Stability against breakup of charges (+2, +1, −1, −2, −1) of masses (5, 5, 5, 2, 1) in a plane

Five point charges move in a continuous plane, with H = Σ pᵢ²/2mᵢ + Σᵢ<ⱼ qᵢqⱼ/rᵢⱼ and ħ = 1. Particles 1 to 5 have charges +2, +1, −1, −2, −1 and masses 5, 5, 5, 2, 1. E is the bottom of the spectrum, at zero total momentum. Labels such as 13 name groups of particles. Is there a bound state, and by how much?

All bounds are rounded outwards (lower ones down, upper ones up). Percentages come from the printed numbers and, except the first trial function's, are rounded down.

By the HVZ theorem the continuum starts at the lowest breakup into two fragments. A trial energy proves binding only against lower bounds on those. A fragment with no attraction counts as 0, and a pair with attraction −g/r and ν = 1/mᵢ + 1/mⱼ has −2g²/ν. Triples are bounded below by a verified local energy (Barta) or by their pairs, and quadruples by a splitting into triples. Upper bounds come from Gaussians or from their own breakups. Rounded outwards:
13: g = 2, ν = 0.4, energy −20
14: g = 4, ν = 0.7, energy [−45.715, −45.714]
15: g = 2, ν = 1.2, energy [−6.667, −6.666]
23: g = 1, ν = 0.4, energy −5
24: g = 2, ν = 0.7, energy [−11.429, −11.428]
25: g = 1, ν = 1.2, energy [−1.667, −1.666]
123: [−20.030, −20.000], not shown to be below its pair 13
124: [−46.031, −45.733], at least 0.039% below its pair 14
125: [−6.679, −6.666], not shown to be below its pair 15
134: [−46.550, −46.296], at least 1.2% below its pair 14
135: [−22.146, −22.067], at least 10% below its pair 13
145: [−45.823, −45.714], not shown to be below its pair 14
234: [−11.449, −11.428], not shown to be below its pair 24
235: [−5.008, −5.000], not shown to be below its pair 23
245: [−11.451, −11.428], not shown to be below its pair 24
1234: [−56.372, −52.093]
1235: [−23.193, −22.293]
1245: [−48.667, −47.475]
1345: [−46.780, −46.296]
2345: [−11.449, −11.428]

The breakups are:
fragments | their charges | energy
1234 + 5 | 0, −1 | [−56.372, −52.093]
235 + 14 | −1, 0 | [−50.723, −50.714]
145 + 23 | −1, 0 | [−50.823, −50.714]
134 + 25 | −1, 0 | [−48.217, −47.962]
1245 + 3 | 0, −1 | [−48.667, −47.475]
1345 + 2 | −2, +1 | [−46.780, −46.296]
124 + 35 | +1, −2 | [−46.031, −45.733]
135 + 24 | 0, −1 | [−33.575, −33.495]
245 + 13 | −2, +1 | [−31.451, −31.428]
1235 + 4 | +1, −2 | [−23.193, −22.293]
123 + 45 | +2, −3 | [−20.030, −20.000]
234 + 15 | −2, +1 | [−18.116, −18.094]
2345 + 1 | −3, +2 | [−11.449, −11.428]
125 + 34 | +2, −3 | [−6.679, −6.666]
345 + 12 | −4, +3 | 0
The lowest is 1234 + 5.

A first trial function is exp(−Σ aᵢⱼrᵢⱼ²), with a₁₃ = 0.26, a₁₄ = 51, a₁₅ = 0.029, a₂₃ = 9.8, a₂₄ = 0.086, a₂₅ = 0.0073 and the rest zero. Its kinetic energy is Σaν ≈ (0.26 × 0.4 + 51 × 0.7 + 0.029 × 1.2 + 9.8 × 0.4 + 0.086 × 0.7 + 0.0073 × 1.2) ≈ 39.8. Each ⟨1/r⟩ is √(2π/Ω), where Ω is the pair's resistance in a network of conductances aᵢⱼ: Ω₁₂ = 2.899, Ω₁₃ = 2.850, Ω₁₄ = 0.01958, Ω₁₅ = 27.67, Ω₂₃ = 0.1013, Ω₂₄ = 2.909, Ω₂₅ = 29.40, Ω₃₄ = 2.860, Ω₃₅ = 29.38, Ω₄₅ = 27.68. The potential energy is 2 × 1.472 − 2 × 1.485 − 4 × 17.91 − 2 × 0.4765 − 7.876 − 2 × 1.470 − 0.4623 + 2 × 1.482 + 0.4624 + 2 × 0.4764 ≈ −79.5. The total, about −39.7, is 30% short of −56.372.

Sums of such Gaussians, with every aᵢⱼ locally optimized as a random search adds terms, under a growing cap on their widths, give in ball arithmetic the upper bounds U. Margins are relative, and rounded down.
Gaussians | U | margin below −56.372 | below −52.093 (no proof) | seconds
1 | −39.8 | −29.4% | −23.6% | 0.06
4 | −49.6 | −12.1% | −4.79% | 0.4
12 | −50.6 | −10.3% | −2.87% | 1.2
35 | −51.764 | −8.18% | −0.632% | 2.7
100 | −52.097 | −7.59% | 0.00767% | 6.2
300 | −52.111 | −7.56% | 0.0345% | 28

The best U is 0.018 below the fragments' own upper bound, but two upper bounds prove nothing. Binding stays unproved until 1234 + 5 can be shown to lie above −52.111. A separate splitting of H into triples gives E ≥ −58.23, so the binding energy is at most 6.14.

In the last trial state (⟨1/r⟩ is rounded so as to raise the energy, and ⟨r⟩ is uncertified):
pairs | qᵢqⱼ | ⟨1/r⟩ | ⟨r⟩ | ⟨r⟩ of the pair alone
12 | +2 | 6.0749 | 0.265 | –
13 | −2 | 10.434 | 0.225 | 0.100
14 | −4 | 21.322 | 0.0966 | 0.0875
15 | −2 | 0.029467 | 53.3 | 0.300
23 | −1 | 9.4642 | 0.201 | 0.200
24 | −2 | 7.3541 | 0.263 | 0.175
25 | −1 | 0.029482 | 53.3 | 0.600
34 | +2 | 6.9792 | 0.248 | –
35 | +1 | 0.029468 | 53.3 | –
45 | +2 | 0.029467 | 53.3 | –